Two charged anyons with statistics parameter 2/5 in a trap, between two solvable couplings

Two anyons in a plane gain the phase exp(iπα), α = 2/5, on exchange, and their wavefunction vanishes at contact. They have H = ½(p₁² + p₂² + r₁² + r₂²) + V in oscillator units, with V = 2/r at distance r. E is the lowest level with relative angular momentum α and an unexcited centre of mass.

Bounds are rounded outwards (lower ones down, upper ones up), and λ's fraction of the way between the solvable couplings is rounded down. Relative errors come from the printed numbers.

Write the state as f(r) times the free r^(2/5) exp(−r²/4). On f, H = 12/5 + K + V, and means ⟨…⟩ have the weight r^(9/5) exp(−r²/2). Here Krᵏ = k rᵏ − k(k + 4/5) rᵏ⁻². With V = λ/r and ε = E − 12/5, f = Σcₖrᵏ needs k(k + 4/5)cₖ = λcₖ₋₁ + (k − 2 − ε)cₖ₋₂, with c₀ = 1.

To end at degree 1 the series needs ε = 1, and then c₁ = (5/9)λ and c₂ = −5/28 + (25/252)λ². The largest zero of c₂, λ² = 9/5, λ ≈ 1.34164, gives the nodeless ground state f ≈ 1 + 0.7454r.

To end at degree 2 the series needs ε = 2, and then c₁ = (5/9)λ, c₂ = −5/14 + (25/252)λ² and c₃ = −(575/7182)λ + (125/14364)λ³. The largest zero of c₃, λ² = 46/5, λ ≈ 3.03315, gives likewise f ≈ 1 + 1.685r + 0.5556r².

ε(λ) is concave, being a minimum of linear functions, and λ = 2 lies at least 0.38921 of the way from 1.34164 to 3.03315, so ε ≥ 1 + 0.38921 ≥ 1.389. The two exact states, used as trial states, give the tangents 1 + 0.65836 × 0.65981 ≤ 1.435 and 2 − 1.03315 × 0.53646 ≤ 1.446, whose slopes are their means of 1/r. The chord can be rescaled. Give the first problem 0.63 of the relative kinetic energy and 0.534 of the trap, and the second the rest. They use 1.34164(0.63³ × 0.534)^¼ + 3.03315(0.37³ × 0.466)^¼ ≈ 1.9999 of λ, so ε ≥ (12/5)√(0.63 × 0.534) + (17/5)√(0.37 × 0.466) − 7/5 ≥ 1.4038.

At λ = 2 itself, take ε = 1.297, the best from a scan, and stop at degree 2, working with exact coefficients and rounding only for display:
f ≈ 1 + (10/9)r + 0.16522r²
(K + V − 1.297)f ≈ 0.0004365r + 0.1161r².
Both are positive, so Barta gives ε ≥ 1.297.
With 2.223 and degree 1:
f ≈ 1 + (10/9)r
(K + V − 2.223)f ≈ −0.0007778 − 1.359r.
Their signs differ everywhere, so the mean energy is lower and ε ≤ 2.223.

⟨Krᵏ⟩ = 0 and ⟨r⟩ = μ = √2 Γ(19/10)/Γ(7/5) ≈ 1.532963 give ⟨r²⟩ = 14/5, ⟨r³⟩ = (19/5)μ and ⟨r⁴⟩ = 336/25. So Barta's unrounded f has ⟨f²⟩ ≈ 11.294, mean 1.297 + 0.118410 and variance 0.002085. The series ends at degree 3 with one change of sign at λ ≈ 1.551, where the second level is therefore at least 3, and it rises with λ, so Temple subtracts 0.002085/(3 − 1.415410).

Against the estimate ε ≈ 1.41430931 from 14 powers:
method | ε | relative error
chord | ≥ 1.389 | 1.8%
rescaled chord | ≥ 1.4038 | 0.74%
series of degree 2 | ≥ 1.297 | 8.3%
Temple | ≥ 1.41409 | 0.016%
better tangent | ≤ 1.435 | 1.5%
series of degree 1 | ≤ 2.223 | 57%
mean of Barta's f | ≤ 1.4155 | 0.084%
Hence 3.81409 ≤ E ≤ 3.8155.